Choosing moments to bound the energy of a seven-site cluster with 13 bonds in the Hubbard model

The seven sites have one orbital each, and the 13 bonds are 1–2–…–7, 2–4, 2–5, 2–7, 3–5, 3–7, 4–7 and 5–7. The Hamiltonian is H = −t Σ hᵢⱼ + U Σ nᵢ↑nᵢ↓, where hᵢⱼ = Σσ (c†ᵢσ cⱼσ + h.c.) hops along a bond. Here t = −1 and U = 8, so energies are in units of |t|.

E₀ is the lowest energy of this finite lattice model with five electrons. Which of nine families of constraints raise a lower bound on it most cheaply?

Bounds are rounded outwards (lower ones down, upper ones up), and in the table of candidates, shares between 1.5% and 2% are rounded down. Unless stated otherwise, gaps and percentages come from the printed numbers.

The one-electron levels are −1.819, −1.426, −1 (twice), 0.238, 0.764 and 4.244, so five free electrons leave an open shell, with one in the two orbitals at −1, at a total of −7.49. With the interaction, the best determinant found, with Sᶻ = 3/2, gives E₀ ≤ −5.0112, and a Lanczos vector of spin 3/2 over 735 determinants gives E₀ ≤ −5.2807. Their difference, 0.2695, serves as the correlation energy.

A ground state chosen with total Sᶻ = ½ makes the matrix ⟨A†B⟩ positive semidefinite for A, B in any list of operators, and has ⟨A†(Σnᵢ − 5)⟩ = ⟨A†(Sᶻ − ½)⟩ = 0, so the least ⟨H⟩ under these conditions is a lower bound. The first list has 1, cᵢσ, nᵢ, nᵢ↑nᵢ↓, cᵢ↑cᵢ↓, the spins Sᵢ and their adjoints. Operators that lead to an impossible sector are set to annihilate the state. Averaging over the four permutations of the sites that preserve H leaves 165 unknown moments, and the bound is −7.4273. No state has the optimal moments found. They make site 2 empty, single and double with probabilities p₀ = 0.000, p₁ = 1.000 and p₂ = 0.000, for which Cauchy–Schwarz limits √(⟨h₁₂⟩² + ⟨h₂₃⟩² + ⟨h₂₄⟩² + ⟨h₂₅⟩² + ⟨h₂₇⟩²) to √(8p₁)(√p₀ + √p₂) = 0.00, yet they have √(1.653² + 0.636² + 0.636² + 0.389² + 0.389²) = 1.96.

At site 3 the equations of motion are
  [c₃↑, H] = c₂↑ + c₄↑ + c₅↑ + c₇↑ + 8n₃↓c₃↑,
  [n₃↓c₃↑, H] = 8n₃↓c₃↑ + (n₃↓c₂↑ − S⁻₃c₂↓ + c†₂↓c₃↑c₃↓) + (n₃↓c₄↑ − S⁻₃c₄↓ + c†₄↓c₃↑c₃↓) + (n₃↓c₅↑ − S⁻₃c₅↓ + c†₅↓c₃↑c₃↓) + (n₃↓c₇↑ − S⁻₃c₇↓ + c†₇↓c₃↑c₃↓).
They suggest some of these nine candidates, each taken together with adjoints, spin-rotated images and i ↔ j:
- Hubbard operators: nᵢ↓cᵢ↑ on the 7 sites
- hops: Σσ c†ᵢσ cⱼσ on the 13 bonds
- triplet pairs: cᵢ↑cⱼ↑ on the 13 bonds
- spin-dressed electrons: Sᶻᵢcⱼ↑ + S⁻ᵢcⱼ↓ on the 13 bonds
- pair-dressed holes: c†ⱼ↓cᵢ↑cᵢ↓ on the 13 bonds
- exchange operators: Sᵢ·Sⱼ on the 13 bonds
- distant hops: c†ᵢσ cₖσ′ on the 7 pairs i, k two bonds apart
- three-site density matrices: ρ ⪰ 0 on the 21 connected triples
- stationarity conditions: ⟨[H, A†B]⟩ = 0, true of any eigenstate, for A and B of the form cᵢ↑ or nᵢ↓cᵢ↑

Each round tries every candidate left. The table gives the share of the remaining gap that it closes, and in brackets the moments that it adds. Of those that close at least 2% and a third of the round's largest share, the best per added moment is kept. A row ends when its family is kept. Nothing tried in round 6 reaches 2%, so we stop there. Figures for sets whose bounds aren't printed use unrounded values.

candidate | round 1 | round 2 | round 3 | round 4 | round 5 | round 6
Hubbard operators | 43% (68)
hops | 13% (164) | 0.4% (140) | 6% (93) | 1.8% (43) | 1% (43) | 0.2% (43)
triplet pairs | 0% (107) | 0% (95) | 0% (95) | <0.1% (28) | <0.1% (28) | <0.1% (28)
spin-dressed electrons | 0% (340) | 69% (377)
pair-dressed holes | 29% (277) | 8% (349) | 21% (487) | 16% (268) | 16% (268)
exchange operators | 0% (102) | 0% (102) | 1% (76) | 0.2% (35) | <0.1% (35) | <0.1% (35)
distant hops | 1% (222) | 0% (206) | 0.3% (168) | 0% (156) | 0% (156) | 0% (148)
three-site density matrices | 62% (1367) | 57% (1305) | 49% (1056)
stationarity conditions | 0% (84) | 4% (62) | 3% (62) | 6% (22)

round | added | moments | largest block | seconds for the kept set | E₀ ≥ | gap/correlation energy
1 | Hubbard operators | 233 | 14 | 0.07 | −6.5104 | 456%
2 | spin-dressed electrons | 610 | 22 | 0.4 | −5.6645 | 142%
3 | three-site density matrices | 1666 | 22 | 4.9 | −5.4763 | 73%
4 | stationarity conditions | 1688 | 22 | 5.4 | −5.4639 | 68%
5 | pair-dressed holes | 1956 | 34 | 5.9 | −5.4343 | 57%

The spin-dressed electrons work together with the Hubbard operators: they raise the bound by under 0.001 in round 1, but by 0.8459 in round 2. Once the Hubbard operators are in, the gain from pair-dressed holes falls from 0.631 to 0.100. Leaving one family out of the final set multiplies its gap by 1.85 (Hubbard operators), 2.2 (spin-dressed electrons), 1.92 (three-site density matrices), 1.07 (stationarity conditions) and 1.19 (pair-dressed holes).

Here are some uncertified moments of the optima found, beside the symmetry-averaged trial state's. Spin correlations are left out where the energy needn't fix them yet.

moment | round 1 | round 2 | round 5 | trial state
⟨n₁⟩ | 0.516 | 0.654 | 0.674 | 0.708
⟨n₂⟩ | 0.724 | 0.701 | 0.729 | 0.729
⟨n₃⟩ | 0.797 | 0.789 | 0.787 | 0.773
⟨n₅⟩ | 0.805 | 0.744 | 0.740 | 0.761
⟨n₆⟩ | 0.554 | 0.579 | 0.544 | 0.496
⟨n₁↑n₁↓⟩ | 0.002 | 0.007 | 0.008 | 0.009
⟨n₂↑n₂↓⟩ | 0.001 | 0.018 | 0.024 | 0.025
⟨n₃↑n₃↓⟩ | 0.002 | 0.001 | 0.002 | 0.0004
⟨n₅↑n₅↓⟩ | 0.003 | 0.007 | 0.007 | 0.007
⟨n₆↑n₆↓⟩ | 0.003 | 0.006 | 0.006 | 0.004
⟨h₁₂⟩ | −1.154 | −0.966 | −0.944 | −0.905
⟨h₂₃⟩ | −0.380 | −0.413 | −0.449 | −0.457
⟨h₂₅⟩ | −0.313 | −0.320 | −0.324 | −0.307
⟨h₃₄⟩ | −0.626 | −0.461 | −0.404 | −0.454
⟨h₃₅⟩ | −0.388 | −0.364 | −0.354 | −0.294
⟨S₁·S₂⟩ | – | −0.251 | −0.266 | −0.283
⟨S₂·S₃⟩ | – | 0.050 | −0.008 | 0.046
⟨S₂·S₅⟩ | – | 0.046 | 0.021 | 0.056
⟨S₃·S₄⟩ | – | 0.097 | 0.096 | 0.136

The mean occupations per one-electron orbital, each rounded on its own, are:

level | round 1 | round 2 | round 5 | trial state
−1.819 | 1.499 | 1.452 | 1.417 | 1.401
−1.426 | 1.319 | 1.271 | 1.268 | 1.073
−1.000 | 1.029 | 0.942 | 0.923 | 1.000
0.238 | 0.110 | 0.184 | 0.229 | 0.211
0.764 | 0.013 | 0.184 | 0.211 | 0.291
4.244 | 0.001 | 0.025 | 0.030 | 0.024

With the multipliers checked in interval arithmetic, the families kept give −5.4343 ≤ E₀ ≤ −5.2807. For other values of U, here is the bracket with the first list and Hubbard operators, and the share of it that one more family closes.

U | −8 | −2 | 1 | 2 | 4 | 16
E₀ ≤ | −20.314 | −9.879 | −6.739 | −6.208 | −5.678 | −5.078
E₀ ≥ | −21.409 | −10.426 | −6.965 | −6.785 | −6.621 | −6.448
hops | 2% | 5% | 4% | 1% | 0.3% | 0.4%
triplet pairs | 0% | 0% | 0% | 0% | 0% | 0%
spin-dressed electrons | 31% | 32% | 73% | 65% | 66% | 72%
pair-dressed holes | 30% | 32% | 32% | 23% | 14% | 5%
exchange operators | 0% | 0% | 0% | 0% | 0% | 0%
distant hops | 0% | 0% | 0% | 0% | 0% | 0%
three-site density matrices | 69% | 58% | 51% | 53% | 55% | 55%
stationarity conditions | 7% | 3% | 2% | 3% | 4% | 3%